The form factor and contact density of a donor with a central-cell attraction, for l = 0

One particle moves in the 3D continuum with H = −½∇² + V, where V = −1/r − exp(−r/5)/r. Its lowest state with angular momentum l = 0 is ψ, with energy E₀. Enclose the form factor F = ⟨sin(qr)/(qr)⟩ at q = 2 and the contact density 2π|ψ(0)|², using trial functions that are exp(−κr) times a polynomial of n terms. Bounds are rounded outwards. Widths are taken from the printed bounds; other table entries, intermediate steps and diagnostics use unrounded values.

The bound τ is rounded up, except where it multiplies another number. The table's energies E and the margin after “within” are rounded up too.

The exponential is at most 1, so V ≥ −2/r, and the second l = 0 level is at least that Coulomb problem's, β = −1/2.

Take the radial trial function φ = g = exp(−2r). Averages over the density g²r² are [rᵏ exp(−μr)] = 32(k + 2)!/(4 + μ)^(k + 3). Hφ = hg, with h = 1/r − 2 − exp(−r/5)/r. So E = [h] = 2 − 2 − 800/441 = −800/441 ≈ −1.8141, and [h²] = 8 − 8 + 4 − 320/21 + 3200/441 + 80/11 = 15964/4851 ≈ 3.29087, which before rounding leaves the variance σ² ≈ 5.7963×10⁻⁵. By Temple and Eckart, φ's angle to ψ has tan θ ≤ τ = σ/(β − E) = 0.0076134/1.3141 ≈ 0.005794.

Expanding ⟨ψ|A|φ⟩ about either state shows that their means differ by at most τ(Δ + Δ_ψ), where Δ and Δ_ψ are the standard deviations of A in φ and ψ. For A = sin(2r)/(2r), φ has ⟨A⟩ = 16/25 = 0.64 and ⟨A²⟩ = 1/2, so Δ = 0.3007. The gap limits ψ's spread: Aψ's excited part has the energy ½⟨A′²⟩, so Δ_ψ² ≤ ⟨A′²⟩/(2(β − E)) ≤ 0.6169², as |A′| ≤ 1. So ⟨A⟩ ≤ 0.6400 + 0.005794×(0.3007 + 0.6169) ≈ 0.6454, and likewise ⟨A⟩ ≥ 0.634.

Schwinger's identity gives 2π|ψ(0)|² = ⟨V′⟩, so take A = V′ = 1/r² + (1/r² + 1/(5r)) exp(−r/5), which lies between 0 and 2/r² ≤ 16T by Hardy's inequality. For l = 0, the kinetic energy T obeys T/2 − 2/r ≥ −4, so T ≤ 2(H + 4). The error δ = φ − ψ cos θ has ‖δ‖² ≤ τ²/(1 + τ²) = 3.36×10⁻⁵ and, by Temple, ⟨δ|H − E₀|δ⟩ = E − E₀ ≤ σ²/(β − E) = 4.411×10⁻⁵. So ⟨δ|T|δ⟩ ≤ 2(4.41×10⁻⁵ + 3.36×10⁻⁵×2.186) ≈ 0.00024. In φ, ⟨A⟩ = 7048/441 ≈ 15.98, and since √⟨A⟩ is a norm, cos θ √⟨A⟩ in ψ is within 0.0614 of 3.998. That gives [15.49, 16.48] for 2π|ψ(0)|².

Each row takes the round κ with the least τ, in a range set by a numerical estimate of ⟨r⟩, with round coefficients up to n = 2 and Ritz vectors beyond, all evaluated in exact rationals. The times leave out the search:
n | κ | ms | E | σ | τ | F in φ | in ψ | ⟨V′⟩ in φ | in ψ
1 | 2 | 0.5 | −1.81405 | 0.00761 | 0.00580 | 0.6400 | [0.634, 0.646] | 15.98 | [15.49, 16.48]
2 | no smaller τ found | – | – | – | – | – | – | – | –
3 | 2 | 2 | −1.81408 | 0.000463 | 0.000353 | 0.63781 | [0.63748, 0.63814] | 15.893 | [15.862, 15.923]
4 | 2 | 3 | −1.81408 | 6.08×10⁻⁵ | 4.63×10⁻⁵ | 0.637808 | [0.637765, 0.637851] | 15.8929 | [15.8889, 15.8968]
6 | 2 | 5 | −1.81408 | 6.08×10⁻⁷ | 4.63×10⁻⁷ | 0.63780817 | [0.63780774, 0.63780860] | 15.892933 | [15.892893, 15.892972]

The last intervals are 0.00013% and 0.00050% of their middles wide. Finite differences (uncertified) give F = 0.6378 and 2π|ψ(0)|² = 15.89, and the rest of the spectrum from −0.349, so β keeps 90% of the gap. The worked φ's true tan θ is 0.0040, against 0.0058. For F, the true Δ_ψ is 0.302, against the last row's bound of 0.617. The worked φ's own value at the origin would give 16.00, and its ⟨V′⟩ is 15.98.